Ground-state energy of a 6:2:1 mixture of vortices with Z = 1, 2 and 20 in 2 dimensions

Classical vortices of the species P, Q and R, with charges Z = 1, 2 and 20, fill a plane in the proportions 6:2:1. The pair energy is −Z_i Z_j ln r. A rigid background of charge density −1 neutralizes them, so a formula unit takes the area 30. Bound E₀, the infimum of the energy per formula unit P₆Q₂R over all periodic arrangements, with any cell.

Bounds are rounded outwards (lower ones down, upper ones up). Gaps and other differences come from the printed bounds.

Spread each charge over a disc of radius a. That can only lower the repulsions, and the smeared system's field energy is nonnegative. Undoing the self-energy and the change in the background's attraction leaves (Z²/2)(ln a − 1/4) − πZa²/4 per particle (Onsager, Lieb and Narnhofer). With one radius for all, the best area is ΣZ²/ΣZ = 414/30, so a = 2.096 and E₀ ≥ −2.1 (bounds use the unrounded a). It's better to let each cover just the background that it neutralizes, which gives Z²(½ ln a − 3/8):
species | a | bound per particle | number
P | 0.56419 | −0.66119 | 6
Q | 0.79788 | −1.95159 | 2
R | 2.5231 | 35.10023 | 1
The sum is E₀ ≥ 27.2299.

Neutral crystals can coexist as thick slabs, and their energies add. The table gives Ewald energies per particle. It has the pure crystals and the best compounds tried (overall or for this composition), whose free parameters are tuned within a range.
formula | structure type | if unmixed | change | value, at most
P | triangular | – | – | −0.660558
Q | triangular | – | – | −1.949087
R | triangular | – | – | 35.349742
P₂R | centred honeycomb | 11.342875 | −0.061 | 11.281463
P₄R | squares in squares | 6.541502 | −0.038 | 6.503370
P₆R | triangles in triangles | 4.483771 | 0.00044 | 4.484208
Q₆R | triangles in triangles | 3.379317 | −0.016 | 3.363450
The lowest combination with the right composition is 2 P + 2 Q + P₄R, with E ≤ 27.2976. Here P₄R is p4mm with a = 4.899, R at (0, 0), P at (0.35, 1/2). This state is 0.0677 above the better smearing bound. Overlaps account (from unrounded values) for 1.1% (P–P), 3.1% (P–R), 0.9% (Q–Q) and 5.5% (R–R), and field energy for the rest.

More generally, replace each pair energy by a smooth h_ij(r) that is no larger. If the matrix of Fourier transforms ĥ_ij(k) is positive semidefinite, the sum of h over all pairs and self-pairs is a sum of squares over k, so keeping k = 0 alone gives E₀ ≥ [Σ n_i n_j ∫(h_ij − v_ij)/30 − Σ n_i h_ii(0)]/2, where n = 6, 2, 1 and v_ij is the true pair energy. A semidefinite program takes h_ij as a Gaussian-smoothed pair energy plus a polynomial in r² times a Gaussian, and interval arithmetic verifies it. Its dual is the relaxed optimum, a set of neighbour shells (uncertified, and counted only above 0.02 neighbours) that no crystal need have. The uniform discs aren't among these functions, which is why a low degree can do worse. The table has the nearest shell of the pairs with R. Gaps are relative to ΣZ² = 414, the coupling of a formula unit.
method | R around P | R around Q | R around R | lower bound | gap | seconds (per Gaussian width)
one radius | – | – | – | −2.1 | 7.1% | –
own radii | – | – | – | 27.2299 | 0.016% | –
degree 3 | – | – | – | 24.46 | 0.69% | 1.5
degree 7 | 1.14 at 3.06 | 0.79 at 3.30 | 5.72 at 5.06 | 27.071 | 0.055% | 3.7
degree 15 | 1.58 at 3.01 | 1.47 at 3.25 | 2.22 at 4.96 | 27.2488 | 0.012% | 5.1
degree 25 | 1.68 at 3.01 | 1.47 at 3.24 | 1.82 at 4.95 | 27.2542 | 0.010% | 8.1
So 27.2542 ≤ E₀ ≤ 27.2976. For comparison, P has 6 P around P at 1.07; Q has 6 Q around Q at 1.52; P₄R has 2 P around P at 1.04, 2 R around P at 2.99 and 4 R around R at 4.90.

Do the species mix? For one species with Z = 1 at density 1, the same method proves an energy ε of at least −0.66055872 per particle. By scaling, a fully separated state, whatever its crystals, has E ≥ Σ n Z²(ε + ¼ ln Z) ≥ 27.4882, and the pure crystals above give E ≤ 27.4883. The combination above is lower, so mixing saves between 0.1906 and 0.2341 per formula unit.